The best shape of cluster for the periodic Anderson model on the checkerboard lattice at n = 17/8

Spin-½ electrons move on an infinite two-dimensional lattice with sites A and B in each cell. Each site i also has a second orbital, labelled i′. Each cell's bonds, with the far end's cell offset in brackets, are of two types:
  α (sides): A–B, A–B(1,0), B–A(0,1), A–B(1,−1)
  β (diagonals): A–A(1,0), B–B(0,1)
Each site has six bonds.

  H = −Σ_bonds t T_ij + Σ_sites [U₂ d_i′ + ε′ n_i′ − v T_ii′],

with T_ij = Σ_σ (c†_iσ c_jσ + h.c.), n_i = n_i↑ + n_i↓ and d_i = n_i↑ n_i↓. Here t = 1, U₂ = 8, ε′ = −4 and v = 1.5. There are n = 17/8 electrons per site, or 17/4 per cell, and e is the ground-state energy per site.

Which of these clusters of four sites gives the highest lower bound on e? Sites are named by position, so B10 is site B of cell (1,0).
  (a) A00 B00 B01 B02
  (b) A00 B00 A01 B01
  (c) A01 B01 B10 B11
  (d) A01 B10 A11 B11

Bounds are rounded outwards (lower ones down, upper ones up). Gaps come from the printed numbers.

Averaging a ground state over the lattice's symmetries keeps its energy and gives equivalent terms equal means. All sites are equivalent. So if a cluster operator h has the same total coefficient, for each type of term, as one cell of H − μ Σ (n_i + n_i′), then 2e − 4.25μ = ⟨h⟩, which is at least the lowest level λ of h over all sectors of particle number and Sᶻ. Each bound has its own best μ, and a cluster's means refer to a mixture of the lowest states of h with the right density. A cell has four α bonds and two β bonds, so with the sites numbered as listed, equal weights are:
cluster | bonds | shape | weight of a bond (α, β) | of a site
(a) | α 12, β 23 34 | path | 4, 1 | 1/2
(b) | α 12 23 34, β 24 | triangle, one dangling site | 4/3, 2 | 1/2
(c) | α 12 13 14, β 34 | triangle, one dangling site | 4/3, 2 | 1/2
(d) | α 12 14 23 34, β 13 24 | complete graph | 1, 1 | 1/2

Upper bounds come from trial states. Uncorrelated sites, filled at random so as to minimize just the on-site terms, have energy about −5.4674. A Hartree–Fock state in a doubled cell (local spins up to 0.44 per orbital, a net spin of 0.06 per site, orbital occupations that differ by up to 0.10 on equivalent sites) gives e ≤ −6.3134. Separate strips holding 2/3 of the bonds, in matrix-product states of bond dimension 50, give e ≤ −6.2233. A gap is the distance from a lower bound to −6.3134, relative to the energy −5.4674 + 6.3134 = 0.8460 gained over the uncorrelated sites.

Each bound is at its best μ. N lists the particle numbers in one optimal mixture, with uncertified probabilities.
cluster | equal weights | optimized weights | gap | N | seconds
(a) | −9.3188 | −8.7487 | 288% | 8 (0.50), 9 (0.50) | 83
(b) | −7.8711 | −7.5525 | 146% | 8 (0.50), 9 (0.50) | 25
(c) | −7.9738 | −7.5924 | 151% | 8 (0.50), 9 (0.50) | 9
(d) | −6.9354 | −6.9354 | 74% | 8 (0.50), 9 (0.50) | 3

Cluster (d) is best either way. Here a cluster with more bonds always gives the better optimized bound. Reweighting helps (a) most, by 0.5701.

The weights of (a), at μ = 1.27, round to
  h = −0.66 T_11′ − 2.24 T_22′ − 0.1 T_33′ − 4 T_12 − 1.94 T_23 − 0.06 T_34 + 4.29 d_1′ + 11.1 d_2′ + 0.59 d_3′ + 0.02 d_4′ − 2.58 n_1′ − 7.59 n_2′ − 0.36 n_3′ − 0.01 n_4′ − 1.05 n_1 − 1.65 n_2 + 0.16 n_3.
With 0, 1, 2, … electrons the lowest levels are about 0.00, −8.70, −15.43, −19.68, −22.26, −22.65, −22.857, −22.885, −22.895, −22.896, −22.886, −22.83, −22.57, −21.25, −19.36, −15.21, −10.16. The proved minimum gives e ≥ [−22.8962 + 1.27 × 4.25]/2 ≥ −8.7494. A separate certificate, not shown, has less rounded coefficients, and its own minimum over all particle numbers gives −8.7487.

The weights of (b), at μ = 1.52, round to
  h = −0.04 T_11′ − 1.84 T_22′ − 0.55 T_33′ − 0.57 T_44′ − 0.69 T_12 − 1.96 T_23 − 1.35 T_34 − 2 T_24 + 0.1 d_1′ + 9.66 d_2′ + 3.05 d_3′ + 3.19 d_4′ − 0.04 n_1′ − 6.75 n_2′ − 2.07 n_3′ − 2.18 n_4′ + 0.03 n_1 − 1.12 n_2 − 0.96 n_3 − 0.99 n_4.
The levels are about 0.00, −7.46, −12.78, −16.62, −18.86, −20.96, −21.46, −21.531, −21.565, −21.565, −21.48, −21.26, −20.71, −19.57, −18.25, −16.02, −12.16. The proved minimum gives e ≥ [−21.5654 + 1.52 × 4.25]/2 = −7.5527. A separate certificate with less rounded coefficients gives −7.5525.

For (d) the weights, at μ = 1.34, round to
  h = −3(T_11′ + T_22′ + T_33′ + T_44′)/4 − 4(T_12 + T_14 + T_23 + T_34)/4 − 2(T_13 + T_24)/2 + 16(d_1′ + d_2′ + d_3′ + d_4′)/4 − 10.68(n_1′ + n_2′ + n_3′ + n_4′)/4 − 2.68(n_1 + n_2 + n_3 + n_4)/4.
The levels are about 0.00, −4.07, −8.12, −10.91, −13.71, −16.46, −18.71, −19.14, −19.564, −19.567, −19.16, −18.29, −17.44, −15.91, −14.18, −12.45, −10.72. The proved minimum gives e ≥ [−19.5669 + 1.34 × 4.25]/2 ≥ −6.9360. A separate certificate with less rounded coefficients gives −6.9354.

The gap 0.6220 of (d) splits among the terms of H by the difference of their uncertified means:
term | coefficient per site | mean in the bound | in the best trial state | part of the gap
T_ii′ | −1.5 | 1.2289 | 0.7815 | 0.671
T_ij on α bonds | −2 | 0.6301 | 0.6098 | 0.041
T_ij on β bonds | −1 | 0.6301 | 0.4464 | 0.184
d_i′ | 8 | 0.1527 | 0.0891 | −0.509
n_i′ | −4 | 1.1058 | 1.0470 | 0.235

Two shapes can share H, each adding its own λ. Pairing (d) with (b) gains nothing at this precision. No other pair was tried.

Result: −6.9354 ≤ e ≤ −6.3134, a gap of 74%. The lower bound comes from the separate certificate for cluster (d).

With U₂ tripled, the optimized bounds become (a) −8.5811, (b) −7.0486, (c) −7.0531 and (d) −6.3479, so the lead is unchanged.